Ground-space overlaps and the gap of a 5-state chain with a matrix-product ground state

On an infinite chain with the states |0⟩, |1⟩, |2⟩, |3⟩, |4⟩, Ω has amplitudes ⋯A(s₁)A(s₂)⋯, where
A(0) = [[0,0,2], [1,0,0], [0,−1,0]]
A(1) = [[0,1,0], [0,0,1], [0,0,0]]
A(2) = [[1,0,0], [0,2,0], [0,0,0]]
A(3) = [[0,1,0], [0,0,−1], [−2,0,0]]
A(4) = [[1,0,0], [0,0,0], [0,0,1]]
In H = Σhᵢ, each h projects 2 adjacent sites on the kernel of their density matrix in Ω. Bound the bulk gap Δ.

All bounds are rounded outwards (lower ones down, upper ones up). Percentages come from the printed bounds.

The entries of A(s₁)A(s₂) give the 2-site states that occur in Ω:
(1,1): −4|03⟩ + |10⟩ + |22⟩ + |24⟩ + |30⟩ + |42⟩ + |44⟩
(1,2): −2|00⟩ + 2|12⟩ + |21⟩ + |23⟩ + 2|32⟩ + |41⟩ + |43⟩
(1,3): 2|04⟩ + |11⟩ − |13⟩ + 2|20⟩ + |31⟩ − |33⟩ + 2|40⟩
(2,1): |02⟩ + |04⟩ − 2|13⟩ + 2|20⟩ + 2|33⟩
(2,2): |01⟩ + |03⟩ − |10⟩ + 4|22⟩ + |30⟩
(2,3): 2|00⟩ + |14⟩ + 2|21⟩ − 2|23⟩ − |34⟩
(3,1): −|00⟩ − 2|32⟩ − 2|34⟩ − 2|43⟩
(3,2): −2|02⟩ − 2|31⟩ − 2|33⟩ − |40⟩
(3,3): −|01⟩ + |03⟩ − 4|30⟩ + |44⟩
They span 9 of 25 dimensions. Products of length 2 span all 3×3 matrices and 3 sites have exactly 9 zero-energy states. So on any longer stretch those differ only by their end indices, and Ω is the infinite chain's only one.

Lower bounds. Let εₘ be the least nonzero level of m consecutive terms with open ends. Terms more than 1 apart commute, so their products are ≥ 0, and ‖h‖ ≤ 1. Squaring the block and adding its translates, as Knabe did, then gives Δ ≥ (mεₘ − 1)/(m − 1), which no length below makes positive. A semidefinite program also finds a γ for which H² − γH splits into positive m-term pieces and positive distant products, so Δ ≥ γ.
m | largest matrix | εₘ ≥ | unknowns in the program | γ | seconds
2 | 42 | 0.0876 | 51 | fails (≈ −0.57) | 0.05
3 | 209 | 0.1034 | 2301 | 0.0577 | 5

The transfer map E(X) = ΣA(s)XA(s)ᵀ is [[2,2,4], [1,4,2], [4,1,1]] on X₁₁,X₂₂,X₃₃ and [[2,0,2], [−1,0,2], [−2,−2,1]] on X₁₂,X₂₃,X₃₁ (likewise transposed). From (x − 7)(x² − 6)(x³ − 3x² + 10x − 12)² = 0 its top eigenvalue is λ = 7, with left eigenvector L = diag(1, 1, 1) and right R = diag(16, 14, 13). The next in modulus is 2.78e^(±0.42πi), so the correlation length is 1.08.

Inner products of n-site ground states are entries of Eⁿ, here block by block:
E²: [[22,16,16], [14,20,14], [13,13,19]]; [[0,−4,6], [−6,−4,0], [−4,−2,−7]]
E³: [[124,124,136], [104,122,110], [115,97,97]]; [[−8,−12,−2], [−8,0,−20], [8,14,−19]]
They fix δ = ‖G_XY G_YZ − G_XYZ‖, where G projects on the zero-energy states of adjacent stretches X, Y, Z. Following Fannes, Nachtergaele and Werner, cover the chain by blocks XY of m terms, s = |X| = |Z| sites apart. Each is at least εₘ(1 − G), and those projectors add up to an operator with gap at least 1 − 2δ. Averaging over the s placements gives Δ ≥ (s/m)εₘ(1 − 2δ):
2+1+2 sites: δ ≤ 0.624, no bound
2+2+2 sites: δ ≤ 0.26, Δ ≥ (2/3)·0.1034·0.48 ≥ 0.0330
Nachtergaele's martingale method instead sorts an excitation by the leftmost site Z at which it leaves the ground space. If YZ has n sites and m terms, X is infinite and δ√n < 1, then Δ ≥ εₘ(1 − δ√n)²/m:
∞+2+1 sites: δ ≤ 0.283, δ√3 ≤ 0.491, Δ ≥ 0.0876·0.509²/2 ≥ 0.0113
∞+3+1 sites: δ ≤ 0.124, δ√4 ≤ 0.248, Δ ≥ 0.1034·0.752²/3 ≥ 0.0194

One site has density matrix [[82,0,0,0,0], [0,27,0,1,0], [0,0,72,0,16], [0,1,0,91,0], [0,0,16,0,29]]/301. A single mode Σₓe^(ikx)(Oₓ − ⟨O⟩)Ω is orthogonal to Ω, so Δ is at most its energy f/S, where f and S are the Fourier sums over all x of ⟨O₀†HOₓ⟩ and of the connected Cₓ = ⟨O₀†Oₓ⟩. Cₓ and S come from unrounded values. The 9 best distinct bounds from the |s⟩⟨t|, with k the best multiple of π/2 or π/3 for each O:
O | ⟨O⟩ | C₀, C₁, C₂ | f | k | S | Δ ≤
|0⟩⟨1| | 0 | 27/301, −2/301, −0.0118 | 0.07918 − 0.02166 cos k | π/3 | 0.1006 | 0.680
|0⟩⟨4| | 0 | 29/301, 52/2107, −48/14749 | 0.0773 + 0.0163 cos k | π/3 | 0.133 | 0.643
|2⟩⟨1| | 0 | 27/301, 4/301, 0 | 0.078209 − 0.0051378 cos k | 0 | 0.10875 | 0.672
|2⟩⟨2| | 72/301 | 0.182, 0.0567, 0.0176 | 0.153 + 0.00176 cos k | 0 | 0.351 | 0.441
|3⟩⟨0| | 0 | 82/301, −102/2107, −38/2107 | 0.217 − 0.0693 cos k | π/2 | 0.317 | 0.685
|3⟩⟨1| | 1/301 | 0.0897, −80/12943, −0.00550 | 0.0838 − 0.0241 cos k | π/3 | 0.0909 | 0.790
|3⟩⟨2| | 0 | 72/301, 4/301, 0.0119 | 0.2406 − 0.009701 cos k | 0 | 0.2892 | 0.799
|3⟩⟨3| | 13/43 | 390/1849, −0.0283, 0.0148 | 0.2053 − 0.02823 cos k | π | 0.3092 | 0.756
|3⟩⟨4| | 0 | 29/301, 64/2107, −52/14749 | 0.06484 + 0.01147 cos k | π/3 | 0.1449 | 0.488
Optimizing a plane wave of one tensor that replaces the A's on 1, 2, 3 sites (36, 180, 900 parameters, 6 s) gives Δ ≤ 0.177, 0.141, 0.137 at k = 19π/48.

So 0.0577 ≤ Δ ≤ 0.137, a width of 58% of the upper bound. Overlapping blocks reach 24% of the upper bound, and the martingale method 14%.